Barta's bound for the XXZ model on a 20-site fragment of the honeycomb lattice

For 20 spins 1/2, H = Σ (SᵢˣSⱼˣ + SᵢʸSⱼʸ + 2 SᵢᶻSⱼᶻ) over 23 bonds: 1–2, 2–3, 2–4, 3–5, 4–6, 5–7, 6–7, 6–9, 7–10, 8–9, 8–11, 9–12, 10–13, 11–14, 12–13, 12–15, 14–15, 14–16, 15–17, 16–18, 17–19, 18–19, 19–20. Bound the lowest energy E with total Sᶻ = 0, and the step from E to the lowest energy with Sᶻ = 1.

Bounds are rounded outwards (lower ones down, upper ones up) unless marked “about”, and the stars' minima are rounded down. Errors and the step's range come from the printed bounds.

Rotating the sublattice {1,3,4,7,9,11,13,15,16,19} by π about z (Marshall) makes every exchange element −1/2, so E ≥ min Hψ/ψ for any ψ > 0 on the 184,756 configurations with 10 spins down. If a counts antiparallel bonds, ψ = 1 has Hψ/ψ = 11.5 − 1.5a. As a is at most 23 and averages 23×2×10×10/(20×19) = 230/19, −23 ≤ E ≤ −6.657.

Take ψ = tᵃ with t = 1.56. Exchanging an antiparallel bond's spins adds −½t^(the change in a) to the diagonal energy. The worst configuration at each a:
a | configurations | down spins of the worst | Hψ/ψ
23 | 2 | {1,3,4,7,9,11,13,15,16,19} | −11.5 − ½(6t⁻² + 12t⁻³ + 5t⁻⁴) ≥ −14.736
21 | 22 | {1,4,5,7,9,11,13,15,16,19} | −9.5 − ½(t² + 1 + 2t⁻¹ + 5t⁻² + 8t⁻³ + 4t⁻⁴) ≥ −14.277
20 | 100 | {1,3,6,7,9,11,13,15,16,19} | −8.5 − ½(t³ + 1 + 4t⁻¹ + 6t⁻² + 6t⁻³ + 2t⁻⁴) ≥ −14.373
19 | 408 | {1,3,4,7,11,12,13,15,16,19} | −7.5 − ½(t⁴ + 2 + 2t⁻¹ + 6t⁻² + 8t⁻³) ≥ −14.389
18 | 1230 | {1,5,6,7,9,11,13,15,16,19} | −6.5 − ½(t³ + 2t² + t + t⁻¹ + 5t⁻² + 6t⁻³ + 2t⁻⁴) ≥ −13.919
17 | 3504 | {1,3,6,7,9,11,13,16,17,19} | −5.5 − ½(2t³ + 3 + 8t⁻¹ + 4t⁻²) ≥ −14.183
16 | 8206 | {1,3,4,6,7,11,13,14,15,19} | −4.5 − ½(t⁴ + t³ + t² + 1 + 6t⁻¹ + 4t⁻² + 2t⁻³) ≥ −14.085
15 | 15,164 | {1,3,4,6,9,11,12,13,16,19} | −3.5 − ½(2t⁴ + t² + t + 1 + 4t⁻¹ + 4t⁻² + 2t⁻³) ≥ −14.287
14 | 22,784 | {2,4,5,8,10,11,13,16,17,19} | −2.5 − ½(4t³ + 2t + 2 + 4t⁻¹ + 2t⁻²) ≥ −14.346
13 | 28,888 | {1,3,6…10,16,17,19} | −1.5 − ½(t⁴ + 2t³ + 2t² + 2t + 2 + 2t⁻¹ + 2t⁻²) ≥ −14.304
12 | 30,538 | {2,3,4,8,10,11,13,16,17,19} | −0.5 − ½(5t³ + 2t² + t + 1 + 2t⁻¹ + t⁻²) ≥ −14.552
11 | 27,548 | {2,3,4,8,10,11,13,14,16,19} | 0.5 − ½(t⁴ + 4t³ + 2t² + 1 + t⁻¹ + t⁻² + t⁻³) ≥ −13.646
10 | 21,364 | {2,3,4,8,10,11,13,17,18,19} | 1.5 − ½(6t³ + 4t²) ≥ −14.757
9 | 13,840 | {1,5,6,7,9,12,14,15,16,18} | 2.5 − ½(7t³ + 2t²) ≥ −13.222
8 | 7066 | {1,2,4,6,7,10,11,14,15,17} | 3.5 − ½(2t⁴ + 4t³ + 2t²) ≥ −12.449
7 | 2882 | {1,2,4,8,10,11,13,14,16,18} | 4.5 − ½(t⁴ + 6t³) ≥ −9.851
6 | 914 | {3,5…9,11,14,16,18} | 5.5 − ½(2t⁴ + 4t³) ≥ −8.016
5 | 234 | {1,2,3,5,7,10,12,13,15,17} | 6.5 − ½(3t⁴ + 2t³) ≥ −6.181
4 | 50 | {3,5…13} | 7.5 − ½(t⁴ + 3t³) ≥ −1.156
3 | 12 | {1…9,11} | 8.5 − ½(t⁴ + 2t³) ≥ 1.742
So E ≥ −14.757. Raising t worsens the row a = 10, and lowering it a = 23. Numerically, those values of a hold 0.0012% and 47% of the true state's weight.

For comparison, a star of d bonds with Sᶻ = m has its lowest level at −Δ/4 − ½√((d+1)²/4 + (Δ² − 1)m²) if |m| ≤ (d − 1)/2, where Δ = 2 is the zz coupling. Its polarized states, at Δd/4, lie higher. H is the sum of the stars of 1, 2 and 3 bonds around {1,3,4,7,9,11,13,15,16,19}, with the minima −0.5 − 2/4, −0.5 − ½√(1.5² + 3×0.5²) and −0.5 − ½√(2² + 3×1²), so E ≥ −1 − 5×1.367 − 4×1.823 = −15.127.

The eigenvector certifies −13.47325 ≤ E ≤ −13.47324. Barta's and Rayleigh's bounds, each optimized, with parameters counted after symmetry and errors relative to that upper end:
  tᵃ (1 parameter, 0.3 s): −14.739 (9.4%) and −12.608 (6.4%)
  a factor per bond (12 parameters, 0.7 s): −14.438 (7.2%) and −12.775 (5.2%)
  + pairs at distance 2 (29 parameters, 2 s): −14.101 (4.7%) and −12.924 (4.1%)
  + all pairs (90 parameters, 29 s): −13.733 (1.9%) and −13.352 (0.90%)
Rayleigh's best t is about 2.309, and at its unrounded value Barta's bound is about −54.8.

With 9 spins down, such functions give [−13.145, −12.721]. So by them alone the step lies between −13.145 + 13.352 = 0.207 and −12.721 + 13.733 = 1.012. That sector's eigenvector certifies [−12.78642, −12.78641], and the two eigenvectors narrow the difference to [0.68682, 0.68684].